Proving the ground-state spin of an acyclic C₆H₈ non-Kekulé diradical as a site energy varies

The molecule is C₆H₈, with the SMILES [CH2]C([CH2])=CC=C. Its six carbons, numbered in that order, have one π orbital each, and the five bonds are 1–2–3, 4–5–6 and 2–4. The Hamiltonian is H = −t Σ hᵢⱼ + U Σ nᵢ↑nᵢ↓, where hᵢⱼ = Σσ (c†ᵢσ cⱼσ + h.c.) hops along a bond. Here t = 1 and U = 2, so energies are in units of t.

Let H(λ) be this Hamiltonian with the energy of atom 4 lowered by λ. E(S) is the finite model's lowest energy with six electrons and total spin S. Which spin is lowest at each point of 1.5 ≤ λ ≤ 4?

Lower bounds are rounded down (after a tiny safety margin that can shift even round values), intervals where the spin is proved are rounded inwards, and those that contain a crossing outwards. Percentages come from the printed intervals.

Values on a grid prove nothing in between, but each E is a minimum of functions linear in λ, and so is concave. It therefore lies above the chord through any two lower bounds, between their points, and below the straight line ⟨H(λ)⟩ of any one trial state, whose slope is that state's occupation of the shifted sites, with a minus sign. The lower bounds below come from verified Cholesky factorizations (the numbers of multiplets are 175 for S = 0 and 189 for S = 1; 0.2 s in all), and the lines from the lowest state at each point, rounded upwards.

λ | E(0) ≥ | line above E(0) | E(1) ≥ | line above E(1) | other spins ≥
1.5 | −5.6468 | −3.3322 − 1.543λ | −5.8020 | −3.8709 − 1.2873λ | −4.2380
2 | −6.4494 | −3.1266 − 1.6613λ | −6.4733 | −3.6766 − 1.3982λ | −4.9198
2.1 | −6.6165 | −3.0869 − 1.6807λ | −6.6142 | −3.6308 − 1.4206λ | −5.0635
2.5 | −7.3025 | −2.9367 − 1.7463λ | −7.2001 | −3.4297 − 1.5081λ | −5.6620
4 | −10.0384 | −2.52 − 1.8795λ | −9.6673 | −2.6428 − 1.756λ | −8.1804

The lines above E(0) from λ = 2.5 and 4 meet at λ ≈ 3.1284, at a height of −8.3998. The nearest rival chord, under E(1), is at −8.2337 there and clears both ends too, so S = 0 on that whole interval. Between λ = 1.5 and 2, the chord under E(0) minus the line −3.8709 − 1.2873λ above E(1) goes from 0.15505 to −0.0039, which gives S = 1 from 1.5 up to 1.987. Between λ = 2.1 and 2, the chord under E(1) minus the line −3.0869 − 1.6807λ above E(0) goes from 0.00217 to −0.0250, which gives S = 0 from 2.1 down to 2.0921. The points were chosen one at a time, each near the middle of a long stretch that was still open. Using every interval's chords and the lines from its two ends, they decide this much:

point added | proved | share of the range left open
1.5 and 4 | S = 1 on (1.5, 1.83); S = 0 on (2.89, 4) | 42%
2.5 | S = 1 on (1.5, 1.92); S = 0 on (2.21, 4) | 12%
2 | S = 1 on (1.5, 2.076); S = 0 on (2.117, 4) | 1.6%
2.1 | S = 1 on (1.5, 2.0902); S = 0 on (2.0921, 4) | 0.076%

The triplet and the singlet cross somewhere in 2.0902 ≤ λ ≤ 2.0921. At λ = 2.1 their lines' slopes are −1.4206 and −1.6807, so raising λ favours the singlet.